A rotor, row by row in Fourier space

(a) A particle on a ring has H = (p − 1/2)² + V on 2π-periodic functions, with p = −i d/dθ and V = −6 cos θ − (1/2) cos 3θ. Enclose its lowest energy E₀.
(b) As in (a), with V = −6 cos θ − 2 cos 3θ.
(c) As in (a), with V = −6 cos θ − 4 cos 3θ.

Bounds are rounded outwards (lower ones down, upper ones up). Gaps and percentages come from the rounded numbers as printed.

(a) On e^(inθ), H has the diagonal dₙ = (n − 1/2)², with −3 at distance 1 and −1/4 at distance 3. For weights wₙ > 0, 2|ab| ≤ ta² + b²/t with t = wₘ/wₙ on each link shows that H ≥ E if (dₙ − E)wₙ ≥ Σ|Hₙₘ|wₘ, summed over m ≠ n, in every row. Start from w = 1 and raise the weights to the least integers that work.

For E = −14/3 the weights are 2, 5, 9, 9, 5, 2 at n = −2, …, 3, and by symmetry half the rows suffice:
  n = 1: (59/12)·9 = 177/4 ≥ 3(9 + 5) + (1/4)(2 + 1) = 171/4
  n = 2: (83/12)·5 = 415/12 ≥ 3(9 + 2) + (1/4)(5 + 1) = 69/2
  n = 3: (131/12)·2 = 131/6 ≥ 3(5 + 1) + (1/4)(9 + 1) = 41/2
Further out w = 1, the left side is at least 203/12 and the right at most 23/2. So E₀ ≥ −14/3 > −4.667.

For E = −9/2 the weights are 2, 7, 19, 34, 34, 19, 7, 2 at n = −3, …, 4, and by symmetry half the rows suffice:
  n = 1: (19/4)·34 = 323/2 ≥ 3(34 + 19) + (1/4)(7 + 2) = 645/4
  n = 2: (27/4)·19 = 513/4 ≥ 3(34 + 7) + (1/4)(19 + 1) = 128
  n = 3: (43/4)·7 = 301/4 ≥ 3(19 + 2) + (1/4)(34 + 1) = 287/4
  n = 4: (67/4)·2 = 67/2 ≥ 3(7 + 1) + (1/4)(34 + 1) = 131/4
Further out w = 1, the left side is at least 99/4 and the right at most 14. So E₀ ≥ −9/2 = −4.5.

The amplitudes 1, 3, 8, 14, 14, 8, 3, 1 from n = −3 give E₀ ≤ [49/4 + 225/4 + 144 + 49 + 49 + 144 + 225/4 + 49/4 − 6(3 + 24 + 112 + 196 + 112 + 24 + 3) − (1/2)(14 + 42 + 64 + 42 + 14)]/(1 + 9 + 64 + 196 + 196 + 64 + 9 + 1) = −803/180 < −4.461.

So −4.500 ≤ E₀ ≤ −4.461, a gap of 1.9% of the zero-point energy (2.03). Numerically (uncertified) E₀ ≈ −4.4713. On the same scale the lower bounds −4.667 and −4.500 miss it by 9.6% and 1.4%, and the upper by 0.51%.

(b) On e^(inθ), H has the diagonal dₙ = (n − 1/2)², with −3 at distance 1 and −1 at distance 3.

For E = −11/2 the weights are 2, 4, 6, 6, 4, 2 at n = −2, …, 3, and by symmetry half the rows suffice:
  n = 1: (23/4)·6 = 69/2 ≥ 3(6 + 4) + (2 + 1) = 33
  n = 2: (31/4)·4 = 31 ≥ 3(6 + 2) + (4 + 1) = 29
  n = 3: (47/4)·2 = 47/2 ≥ 3(4 + 1) + (6 + 1) = 22
Further out w = 1, the left side is at least 71/4 and the right at most 16. So E₀ ≥ −11/2 = −5.5.

For E = −41/8 the weights are 3, 6, 12, 19, 19, 12, 6, 3 at n = −3, …, 4, and by symmetry half the rows suffice:
  n = 1: (43/8)·19 = 817/8 ≥ 3(19 + 12) + (6 + 3) = 102
  n = 2: (59/8)·12 = 177/2 ≥ 3(19 + 6) + (12 + 1) = 88
  n = 3: (91/8)·6 = 273/4 ≥ 3(12 + 3) + (19 + 1) = 65
  n = 4: (139/8)·3 = 417/8 ≥ 3(6 + 1) + (19 + 1) = 41
Further out w = 1, the left side is at least 203/8 and the right at most 25. So E₀ ≥ −41/8 = −5.125.

The amplitudes 1, 2, 4, 9, 14, 14, 9, 4, 2, 1 from n = −4 give E₀ ≤ [81/4 + 49 + 100 + 729/4 + 49 + 49 + 729/4 + 100 + 49 + 81/4 − 6(2 + 8 + 36 + 126 + 196 + 126 + 36 + 8 + 2) − 2(9 + 28 + 56 + 81 + 56 + 28 + 9)]/(1 + 4 + 16 + 81 + 196 + 196 + 81 + 16 + 4 + 1) = −2973/596 < −4.988.

So −5.125 ≤ E₀ ≤ −4.988, a gap of 4.6% of the zero-point energy (2.98). Numerically (uncertified) E₀ ≈ −5.0165. On the same scale the lower bounds −5.500 and −5.125 miss it by 16% and 3.6%, and the upper by 0.96%.

(c) On e^(inθ), H has the diagonal dₙ = (n − 1/2)², with −3 at distance 1 and −2 at distance 3.

For E = −13/2 the weights are 2, 3, 5, 7, 7, 5, 3, 2 at n = −3, …, 4, and by symmetry half the rows suffice:
  n = 1: (27/4)·7 = 189/4 ≥ 3(7 + 5) + 2(3 + 2) = 46
  n = 2: (35/4)·5 = 175/4 ≥ 3(7 + 3) + 2(5 + 1) = 42
  n = 3: (51/4)·3 = 153/4 ≥ 3(5 + 2) + 2(7 + 1) = 37
  n = 4: (75/4)·2 = 75/2 ≥ 3(3 + 1) + 2(7 + 1) = 28
Further out w = 1, the left side is at least 107/4 and the right at most 21. So E₀ ≥ −13/2 = −6.5.

For E = −49/8 the weights are 2, 4, 8, 14, 20, 20, 14, 8, 4, 2 at n = −4, …, 5, and by symmetry half the rows suffice:
  n = 1: (51/8)·20 = 255/2 ≥ 3(20 + 14) + 2(8 + 4) = 126
  n = 2: (67/8)·14 = 469/4 ≥ 3(20 + 8) + 2(14 + 2) = 116
  n = 3: (99/8)·8 = 99 ≥ 3(14 + 4) + 2(20 + 1) = 96
  n = 4: (147/8)·4 = 147/2 ≥ 3(8 + 2) + 2(20 + 1) = 72
  n = 5: (211/8)·2 = 211/4 ≥ 3(4 + 1) + 2(14 + 1) = 45
Further out w = 1, the left side is at least 291/8 and the right at most 27. So E₀ ≥ −49/8 = −6.125.

The amplitudes 1, 2, 4, 7, 10, 10, 7, 4, 2, 1 from n = −4 give E₀ ≤ [81/4 + 49 + 100 + 441/4 + 25 + 25 + 441/4 + 100 + 49 + 81/4 − 6(2 + 8 + 28 + 70 + 100 + 70 + 28 + 8 + 2) − 4(7 + 20 + 40 + 49 + 40 + 20 + 7)]/(1 + 4 + 16 + 49 + 100 + 100 + 49 + 16 + 4 + 1) = −2019/340 < −5.938.

So −6.125 ≤ E₀ ≤ −5.938, a gap of 4.6% of the zero-point energy (4.03). Numerically (uncertified) E₀ ≈ −5.9701. On the same scale the lower bounds −6.500 and −6.125 miss it by 13% and 3.8%, and the upper by 0.80%.